Limits on short-range order in an alloy on the Shastry–Sutherland lattice

The infinite Shastry–Sutherland lattice has sites (1,−2), (−2,−1), (2,1), (−1,2), repeated with periods (6,0) and (0,6), with metric R² = x² + y². A fraction θ of the sites hold solute atoms (n = 1), and the rest host atoms (n = 0). Each symmetry class of pairs has a mean P = ⟨nᵢnⱼ⟩ and a Warren–Cowley parameter α = (P − θ²)/(θ − θ²).

class | R² | example | pairs per site
1 | 8 | (4,−1) to (2,1) | 1/2
2 | 10 | (2,1) to (−1,2) | 2
4 | 32 | (1,−2) to (5,2) | 1/2
6 | 36 | (−4,1) to (2,1) | 2

Bound α₆ from both sides, over all arrangements with (θ, α₁, α₂, α₄) = (1/6, −0.05, −0.2, 0.15), (1/2, 0.05, −0.5, 0.25), (1/2, 0.3, 0.25, −0.2), (1/2, 0.25, −0.35, 0), (1/4, −0.2, −0.25, −0.3), (2/5, −0.5, 0.1, 0.8), (1/3, 0.4, −0.5, 0.1), (1/6, 0.8, 0.25, −0.2) or (1/3, 0.15, −0.3, −0.35).

An inequality that holds in every state of a small cluster can be averaged over all the cluster's symmetry images. That makes it a linear constraint on the moments (θ, P₁, P₂, P₄, P₆) in any configuration, periodic or not. Below, a, b, c, … are the values on a cluster's sites, in order, and brackets give the classes of their pairs. Coexisting domains of periodic structures attain any weighted mean of their moments.

For (1/6, −0.05, −0.2, 0.15), P = (1 + 5α)/36.
Trivially P₁ ≥ 0, so α₁ ≥ −1/5. Let I be the pure host, with moments (0, 0, 0, 0, 0). Let II be solute atoms only at (4,−7), (−1,−4), (7,−2), (2,1), (−7,2), (−2,5), (8,7), (−5,10), with periods (18,0), (0,18) (36-site cell), with moments (2/9, 0, 0, 2/9, 0). The mixture (1/4) I + (3/4) II attains it.
On the pair a (4,−1), b (2,1) [in class 1], L₁ = ⟨b(1−a)⟩ = θ − P₁ ≥ 0.
P₁ = θ − L₁ ≤ 1/6, so α₁ ≤ 1. Let III be the pure solute, with moments (1, 1, 1, 1, 1). The mixture (5/6) I + (1/6) III attains it.

Now fix α₁ = −0.05, so that P₁ = 1/48.
Trivially P₂ ≥ 0, so α₂ ≥ −1/5. Let IV be solute atoms only at (5,−16), (1,−14), (10,−13), (8,−11), (−1,−10), (−5,−8), (−7,−4), (5,−4), (7,−2), (−2,−1), (−4,1), (2,1), (4,5), (8,7), (−1,8), (1,10), (10,11), (−4,13), (−2,17), (4,17), (2,19), (−7,20), (−5,22), (7,22), with periods (18,0), (0,42) (84-site cell), with moments (2/7, 1/7, 0, 0, 1/42). Let V be solute atoms only where y ≡ 1, 5 mod 9 (12-site cell), with moments (1/3, 0, 0, 1/3, 1/6). The mixture (23/48) I + (7/48) IV + (3/8) V attains it.
On the triangle a (2,1), b (−1,2), c (1,4) [bc in class 1; ab, ac in 2], the integer N = b+c−a has ⟨N⟩ = θ and ⟨N²⟩ = 3θ + 2P₁ − 4P₂, so N(N−1) ≥ 0 gives L₂ = θ + P₁ − 2P₂ ≥ 0.
P₂ = (θ + P₁ − L₂)/2 ≤ 3/32, so α₂ ≤ 19/40. Let VI be solute atoms only where y ≡ 1 mod 3 (4-site cell), with moments (1/2, 0, 1/4, 0, 1/2). The mixture (11/16) I + (7/24) VI + (1/48) III attains it.

Now fix α₂ = −0.2, so that P₁ = 1/48 and P₂ = 0.
Trivially P₄ ≥ 0, so α₄ ≥ −1/5. Let VII be solute atoms only where x + y ≡ 1 mod 3 (4-site cell), with moments (1/4, 0, 0, 0, 1/4). The mixture (17/48) I + (1/2) VII + (7/48) IV attains it.
On (1,−2), (5,2) [in class 4], L₃ = ⟨b(1−a)⟩ = θ − P₄ ≥ 0.
P₄ = θ − L₃ ≤ 1/6, so α₄ ≤ 1. Let VIII be solute atoms only where x ≡ 1 mod 2 (4-site cell), with moments (1/2, 1/2, 0, 1/2, 1/2). The mixture (25/48) I + (7/16) V + (1/24) VIII attains it.

Now fix α₄ = 0.15, so that P₁ = 1/48, P₂ = 0 and P₄ = 7/144.
Trivially P₆ ≥ 0, so α₆ ≥ −1/5. Let IX be solute atoms only at (−7,−4), (−5,−2), (4,−1), (2,1), (10,5), (8,7), (−1,8), (1,10), with periods (18,0), (0,18) (36-site cell), with moments (2/9, 2/9, 0, 0, 0). Let X be solute atoms only where 3x + 2y ≡ 2, 8, 16, 17, 22 mod 30 (20-site cell), with moments (1/4, 0, 0, 0, 0). The mixture (43/144) I + (7/32) II + (3/32) IX + (7/18) X attains it.
On a (−2,−1), b (2,−5), c (2,1), d (−4,1) [da in 1; ab in 4; bc, cd in 6], one of a = b, b = c, c = d, d ≠ a must fail. Their failure rates obey (2θ − 2P₄) + 2(2θ − 2P₆) + (1 − 2θ + 2P₁) ≥ 1, or L₄ = 2θ + P₁ − P₄ − 2P₆ ≥ 0.
P₆ = (2θ + P₁ − P₄ − L₄)/2 ≤ 11/72, so α₆ ≤ 9/10. The mixture (29/72) I + (17/36) VII + (1/12) V + (1/24) VIII attains it. These bounds on α₆ span 92% of a lone pair's range, −1/5 to 1.

For (1/2, 0.05, −0.5, 0.25), P = (1 + α)/4, so P₁ = 21/80, P₂ = 1/8 and P₄ = 5/16.
On (1,−2), (2,1), (1,4) [ab, bc in 2; ac in 6], (a+b+c−1)(a+b+c−2) ≥ 0 gives L₅ = 1 − 3θ + 2P₂ + P₆ ≥ 0.
P₆ = 3θ + L₅ − 1 − 2P₂ ≥ 1/4, so α₆ ≥ 0. Let XI be solute atoms only where 3x + y ≡ 1, 11 mod 12 (8-site cell), with moments (1/2, 0, 1/4, 0, 0). Let XII be solute atoms only where x − y ≡ 1, 3 mod 8 (16-site cell), with moments (1/2, 1/4, 1/8, 1/2, 1/4). Let XIII be solute atoms only where x + y ≡ 1, 3, 11 mod 12 (8-site cell), with moments (1/2, 1/4, 1/4, 1/4, 0). The mixture (7/20) XI + (1/5) XII + (1/20) XIII + (2/5) VIII attains it.
P₆ = (2θ + P₁ − P₄ − L₄)/2 ≤ 19/40, so α₆ ≤ 9/10. Let XIV be solute atoms only where y ≡ 0, 3 mod 4 (8-site cell), with moments (1/2, 0, 1/4, 1/2, 1/4). The mixture (1/160) I + (3/8) VI + (1/10) XIV + (41/80) VIII + (1/160) III attains it. These bounds on α₆ span 45% of a lone pair's range, −1 to 1.

For (1/2, 0.3, 0.25, −0.2), P = (1 + α)/4, so P₁ = 13/40, P₂ = 5/16 and P₄ = 1/5.
On the sites of L₅, (a−b+c)(a−b+c−1) ≥ 0 gives L₆ = θ − 2P₂ + P₆ ≥ 0.
P₆ = 2P₂ + L₆ − θ ≥ 1/8, so α₆ ≥ −1/2. Let XV be solute atoms only where x − y ≡ 0, 2, 7 mod 9 (12-site cell), with moments (1/3, 1/3, 1/6, 1/6, 0). Let XVI be solute atoms only where 2x + y ≡ 0, 1, 5, 6, 7, 23 mod 24 (16-site cell), with moments (1/2, 3/8, 5/16, 1/8, 1/8). The mixture (1/4) XV + (1/5) XI + (2/15) XIII + (1/3) XVI + (1/12) III attains it.
On a (−2,−1), b (−4,1), c (2,1), d (2,−5) [ab in 1; da in 4; bc, cd in 6], one of a = b, b = c, c = d, d ≠ a must fail. Their failure rates obey (2θ − 2P₁) + 2(2θ − 2P₆) + (1 − 2θ + 2P₄) ≥ 1, or L₇ = 2θ − P₁ + P₄ − 2P₆ ≥ 0.
P₆ = (2θ − P₁ + P₄ − L₇)/2 ≤ 7/16, so α₆ ≤ 3/4. Let XVII be solute atoms only where y ≡ 1, 8 mod 9 (12-site cell), with moments (1/3, 1/3, 0, 0, 1/6). Let XVIII be solute atoms only where y ≡ 1, 8, 10, 11 mod 12 (8-site cell), with moments (1/2, 1/2, 1/4, 0, 1/4). The mixture (1/8) I + (9/40) XVII + (7/20) VI + (1/10) XVIII + (1/5) III attains it. These bounds on α₆ span 63% of a lone pair's range, −1 to 1.

For (1/2, 0.25, −0.35, 0), P = (1 + α)/4, so P₁ = 5/16, P₂ = 13/80 and P₄ = 1/4.
P₆ = 3θ + L₅ − 1 − 2P₂ ≥ 7/40, so α₆ ≥ −3/10. Let XIX be solute atoms only where x − y ≡ 1, 5, 7, 11, 15, 21 mod 24 (16-site cell), with moments (1/2, 1/2, 1/8, 1/4, 1/4). The mixture (9/40) XI + (3/10) XIII + (9/40) VIII + (1/4) XIX attains it.
P₆ = (2θ − P₁ + P₄ − L₇)/2 ≤ 15/32, so α₆ ≤ 7/8. The mixture (3/80) I + (3/8) VI + (17/40) VIII + (1/8) XVIII + (3/80) III attains it. These bounds on α₆ span 59% of a lone pair's range, −1 to 1.

For (1/4, −0.2, −0.25, −0.3), P = (1 + 3α)/16, so P₁ = 1/40, P₂ = 1/64 and P₄ = 1/160.
Trivially P₆ ≥ 0, so α₆ ≥ −1/3. Let XX be solute atoms only where x + y ≡ 3 mod 12 (8-site cell), with moments (1/4, 1/4, 0, 1/4, 0). Let XXI be solute atoms only at (4,−13), (2,−11), (−7,−10), (7,−8), (10,−7), (−4,−5), (5,−4), (1,−2), (−2,−1), (2,1), (−7,2), (−5,4), (4,5), (8,7), (5,8), (1,10), (10,11), (−4,13), (−1,14), (−5,16), with periods (18,0), (0,30) (60-site cell), with moments (1/3, 1/15, 1/15, 0, 0). The mixture (49/640) I + (9/640) IX + (13/20) X + (1/40) XX + (15/64) XXI attains it.
P₆ = (2θ − P₁ + P₄ − L₇)/2 ≤ 77/320, so α₆ ≤ 19/20. The mixture (3/32) I + (31/40) VII + (9/160) XVII + (1/16) VI + (1/80) VIII attains it. These bounds on α₆ span 96% of a lone pair's range, −1/3 to 1.

For (2/5, −0.5, 0.1, 0.8), P = (4 + 6α)/25, so P₁ = 1/25, P₂ = 23/125 and P₄ = 44/125.
On the sites of L₄, one of a = b, b ≠ c, c ≠ d, d ≠ a must fail. Their failure rates obey (2θ − 2P₄) + 2(1 − 2θ + 2P₆) + (1 − 2θ + 2P₁) ≥ 1, or L₈ = 1 − 2θ + P₁ − P₄ + 2P₆ ≥ 0.
P₆ = (2θ + P₄ + L₈ − 1 − P₁)/2 ≥ 7/125, so α₆ ≥ −13/30. Let XXII be solute atoms only at (4,−7), (−4,−5), (−7,−4), (1,−2), (10,−1), (2,1), (5,2), (−5,4), (−2,5), (8,7), (−1,8), (7,10), with periods (18,0), (0,18) (36-site cell), with moments (1/3, 0, 1/9, 1/3, 0). Let XXIII be solute atoms only where 2x + 3y ≡ 1, 2, 4, 5, 8, 11, 19, 22 mod 24 (16-site cell), with moments (1/2, 1/8, 5/16, 3/8, 1/8). The mixture (3/5) XXII + (2/125) XI + (32/375) XIV + (104/375) XXIII + (8/375) XIII attains it.
P₆ = (2θ + P₁ − P₄ − L₄)/2 ≤ 61/250, so α₆ ≤ 7/20. The mixture (51/250) I + (12/125) VI + (78/125) XIV + (9/125) VIII + (1/250) III attains it. These bounds on α₆ span 47% of a lone pair's range, −2/3 to 1.

For (1/3, 0.4, −0.5, 0.1), P = (1 + 2α)/9, so P₁ = 1/5, P₂ = 0 and P₄ = 2/15.
On a (1,−2), b (−2,−1), c (2,1), d (−1,2), e (1,4), add these lines, whose means follow the arrows:
  d − (a + b + c) → −2θ
  −2de → −2P₁
  ab + ac + bd + ce → 4P₂
  2ae → 2P₆
  bc − ad → 0, in a further class 3, with R² = 20
Over 2⁵ states the least sum is −1, so L₉ = 1 − 2θ − 2P₁ + 4P₂ + 2P₆ ≥ 0.
P₆ = (2θ + 2P₁ + L₉ − 1 − 4P₂)/2 ≥ 1/30, so α₆ ≥ −7/20. Let XXIV be solute atoms only where x − y ≡ 0, 1, 8 mod 9 (12-site cell), with moments (1/3, 1/6, 0, 1/6, 0). The mixture (4/5) XXIV + (1/5) XVII attains it.
P₆ = (2θ − P₁ + P₄ − L₇)/2 ≤ 3/10, so α₆ ≤ 17/20. The mixture (8/15) VII + (1/5) XVII + (4/15) VIII attains it. These bounds on α₆ span 80% of a lone pair's range, −1/2 to 1.

For (1/6, 0.8, 0.25, −0.2), P = (1 + 5α)/36, so P₁ = 5/36, P₂ = 1/16 and P₄ = 0.
On a (2,−5), b (1,−2), c (−2,−1), d (4,−1), e (2,1), f (8,1), g (5,2), k (4,5), add:
  2(b + g) + d + e → 6θ
  −2de → −2P₁
  −(bd + be + dg + eg) − 2(ab + bc + fg + gk) → −12P₂
  2(ac + fk) + bg → 5P₄
  2(ae + cd + dk + ef) → 8P₆
Over 2⁸ states the least sum is 0, so L₁₀ = 6θ − 2P₁ − 12P₂ + 5P₄ + 8P₆ ≥ 0.
P₆ = (2P₁ + 12P₂ + L₁₀ − 6θ − 5P₄)/8 ≥ 1/288, so α₆ ≥ −7/40. Let XXV be solute atoms only at (−2,−7), (−4,−5), (−1,−4), (1,−2), (4,−1), (2,1), (−7,2), (−5,4), (10,5), (8,7), (5,8), (7,10), with periods (18,0), (0,18) (36-site cell), with moments (1/3, 1/3, 1/9, 0, 0). Let XXVI be solute atoms only where 4x + 3y ≡ 1, 2, 10, 11, 13, 16, 26, 29 mod 30 (20-site cell), with moments (2/5, 2/5, 1/5, 0, 1/10). The mixture (77/144) I + (3/8) XXV + (5/144) XXVI + (1/18) XI attains it.
P₆ = (2θ − P₁ + P₄ − L₇)/2 ≤ 7/72, so α₆ ≤ 1/2. The mixture (5/8) I + (1/8) XVII + (1/18) VI + (7/36) XVIII attains it. These bounds on α₆ span 56% of a lone pair's range, −1/5 to 1.

For (1/3, 0.15, −0.3, −0.35), P = (1 + 2α)/9, so P₁ = 13/90, P₂ = 2/45 and P₄ = 1/30.
On a cluster of 16 sites, optimized weights (not listed), checked on all 2¹⁶ states, give L₁₁ = 134 − 468θ − 42P₁ + 416P₂ + 175P₄ + 368P₆ ≥ 0.
P₆ = (468θ + 42P₁ + L₁₁ − 134 − 416P₂ − 175P₄)/368 ≥ 337/33120, so α₆ ≥ −3343/7360. Let XXVII be solute atoms only where 2x − y ≡ 0, 2, 4, 6 mod 15 (20-site cell), with moments (3/10, 1/5, 0, 0, 1/20). Let XXVIII be solute atoms only at (1,−14), (5,−4), (1,−2), (4,−1), (−16,1), (2,1), (−13,2), (−1,2), (−8,5), (1,10), with periods (6,6), (18,−18) (24-site cell), with moments (5/12, 1/6, 1/6, 0, 0). The mixture (1/3) XXVII + (1/3) XXI + (1/5) XXIV + (2/15) XXVIII only reaches −17/40.
P₆ = (2θ − P₁ + P₄ − L₇)/2 ≤ 5/18, so α₆ ≤ 3/4. The mixture (1/45) I + (2/5) VII + (1/3) XVII + (8/45) VI + (1/15) VIII attains it. These bounds on α₆ span 80% of a lone pair's range, −1/2 to 1.

The searches whose results were kept took 2 s.